Replacing the long-range repulsion in a 12-dot piece of the triangular lattice by a short-range lower bound

The dots, with one orbital each, lie on a triangular grid:

 1   2   3   4
   5       6   7   8
                 9  10  11
                  12

The 17 nearest-neighbour bonds are 1–2–3–4, 6–7–8–9–10–11, 1–5, 2–5, 3–6, 4–6, 4–7, 7–9, 8–10, 9–12 and 10–12. The Hamiltonian is H = −t Σ hᵢⱼ + U Σ nᵢ↑nᵢ↓ + Σ Vᵢⱼnᵢnⱼ, where hᵢⱼ = Σσ (c†ᵢσ cⱼσ + h.c.) hops along a bond. Here t = 1 and U = 20, so energies are in units of t. The last sum has each pair of dots once. At r spacings apart, Vᵢⱼ is 8/r rounded to 0.01.

E₀ is the lowest energy of this finite extended Hubbard model with four electrons. How much of the repulsion can a short-range model keep, while staying below it as an operator?

Bounds are rounded outwards (lower ones down, upper ones up), and the uniform repulsion W is rounded down. Errors come from the printed numbers.

Up to one-body terms the repulsion is ½Σᵢⱼ Vᵢⱼnᵢnⱼ, with Vᵢᵢ = U. Some of its rows are:
dot 1: 20.00, 8.00, 4.00, 2.67, 8.00, 3.02, 2.22, 1.75, 1.84, 1.51, 1.28, 1.54
dot 2: 8.00, 20.00, 8.00, 4.00, 8.00, 4.62, 3.02, 2.22, 2.31, 1.84, 1.51, 1.84
dot 3: 4.00, 8.00, 20.00, 8.00, 4.62, 8.00, 4.62, 3.02, 3.02, 2.31, 1.84, 2.22
dot 4: 2.67, 4.00, 8.00, 20.00, 3.02, 8.00, 8.00, 4.62, 4.00, 3.02, 2.31, 2.67
dot 5: 8.00, 8.00, 4.62, 3.02, 20.00, 4.00, 2.67, 2.00, 2.22, 1.75, 1.44, 1.84
dot 6: 3.02, 4.62, 8.00, 8.00, 4.00, 20.00, 8.00, 4.00, 4.62, 3.02, 2.22, 3.02

Put xᵢ = nᵢ − ρᵢ, with ρ = (0.6, 0.14, 0.29, 0.38, 0.27, 0.25, 0.11, 0.14, 0.33, 0.16, 0.92, 0.41) rounded from the density of H's numerical ground state, so that Σxᵢ = 0; all eigenvalues below are on such neutral vectors. If V − W is positive semidefinite on them, dropping ½x·(V − W)x can only lower the energy. This is Onsager's argument, and it leaves the repulsion W and a one-body potential. The simpler model's ground state, tried in the full H, also gives an upper bound. A uniform on-site W can be as large as V's least eigenvalue, 8.890, whose charge pattern is (0.09, −0.28, 0.43, −0.31, 0.08, −0.29, 0.56, −0.23, −0.28, 0.29, −0.10, 0.02). With W = 8.89, the dropped term's mean in H's numerical ground state is spread over V's eigenvectors as follows.

eigenvalue v | ⟨x²⟩ along it | ½(v − 8.89)⟨x²⟩
8.890 | 0.2173 | 0.000
9.802 | 0.2000 | 0.091
10.241 | 0.2942 | 0.199
11.139 | 0.2153 | 0.242
11.773 | 0.3163 | 0.456
12.309 | 0.3332 | 0.570
13.738 | 0.1997 | 0.484
16.046 | 0.1747 | 0.625
17.868 | 0.0839 | 0.377
25.765 | 0.0371 | 0.313
35.633 | 0.0162 | 0.217

A small semidefinite program then chooses, for each of three ranges, a W that is positive semidefinite on neutral vectors and makes that mean nearly least, and V − W ⪰ 0 is checked exactly after rounding. The longest-ranged W is not shown. The table has each entry where some W isn't 0.

dot or pair | V | W on-site | W up to one bond
1 | 20.00 | 11.88 | 14.60
2 | 20.00 | 8.57 | 11.12
3 | 20.00 | 8.55 | 14.76
4 | 20.00 | 10.91 | 14.27
5 | 20.00 | 11.53 | 13.60
6 | 20.00 | 11.41 | 12.85
7 | 20.00 | 6.37 | 12.08
8 | 20.00 | 9.89 | 13.50
9 | 20.00 | 8.78 | 14.53
10 | 20.00 | 8.26 | 15.65
11 | 20.00 | 13.98 | 14.62
12 | 20.00 | 12.20 | 15.53
1–2 | 8.00 | 0 | 1.13
1–5 | 8.00 | 0 | 2.35
2–3 | 8.00 | 0 | 2.35
2–5 | 8.00 | 0 | 0.59
3–4 | 8.00 | 0 | 3.27
3–6 | 8.00 | 0 | 2.60
4–6 | 8.00 | 0 | 2.41
4–7 | 8.00 | 0 | 2.05
6–7 | 8.00 | 0 | 1.75
7–8 | 8.00 | 0 | 2.11
7–9 | 8.00 | 0 | 2.28
8–9 | 8.00 | 0 | 2.72
8–10 | 8.00 | 0 | 3.07
9–10 | 8.00 | 0 | 3.53
9–12 | 8.00 | 0 | 3.55
10–11 | 8.00 | 0 | 3.82
10–12 | 8.00 | 0 | 3.78

Each interacting model's energy is certified by Cholesky factorization in every spin sector, in about 1.9 s. The best determinant found, which breaks spin symmetry with |n↑ − n↓| up to 0.96, gives 10.259, which is 0.168 above the last row's upper bound. Errors are measured from that bound, as shares of this correlation energy.

W | largest eigenvalue of V − W | dropped term's mean in H's state | Σ⟨nᵢ↑nᵢ↓⟩ in the simpler model | E₀ ≥ | E₀ ≤ | lower bound's error
none (Hartree) | 35.63 | 12.854 | 0.62 | −16.029 | 24.047 | 15548%
uniform on-site | 26.74 | 3.574 | 0.07 | 3.027 | 16.653 | 4205%
on-site | 25.61 | 2.062 | 0.07 | 6.363 | 15.615 | 2219%
up to one bond | 16.10 | 0.673 | 0.02 | 9.171 | 11.794 | 548%
up to two bonds | 6.27 | 0.253 | 0.01 | 9.826 | 10.104 | 158%
all of V | 0.00 | 0.000 | 0.01 | 10.090 | 10.091 | –

A lower bound loses the dropped mean plus whatever the simpler model gains by relaxing: in the row “uniform on-site”, 3.574 + 3.490 = 7.064. Cutting V off in the fluctuations x, while keeping the one-body potential, isn't safe. Taking U alone or U and the bonds' Vᵢⱼ as W leaves least eigenvalues of −11.11 and −12.44 in V − W, and gives energies of about 16.827 and 9.760, the first of which is above E₀.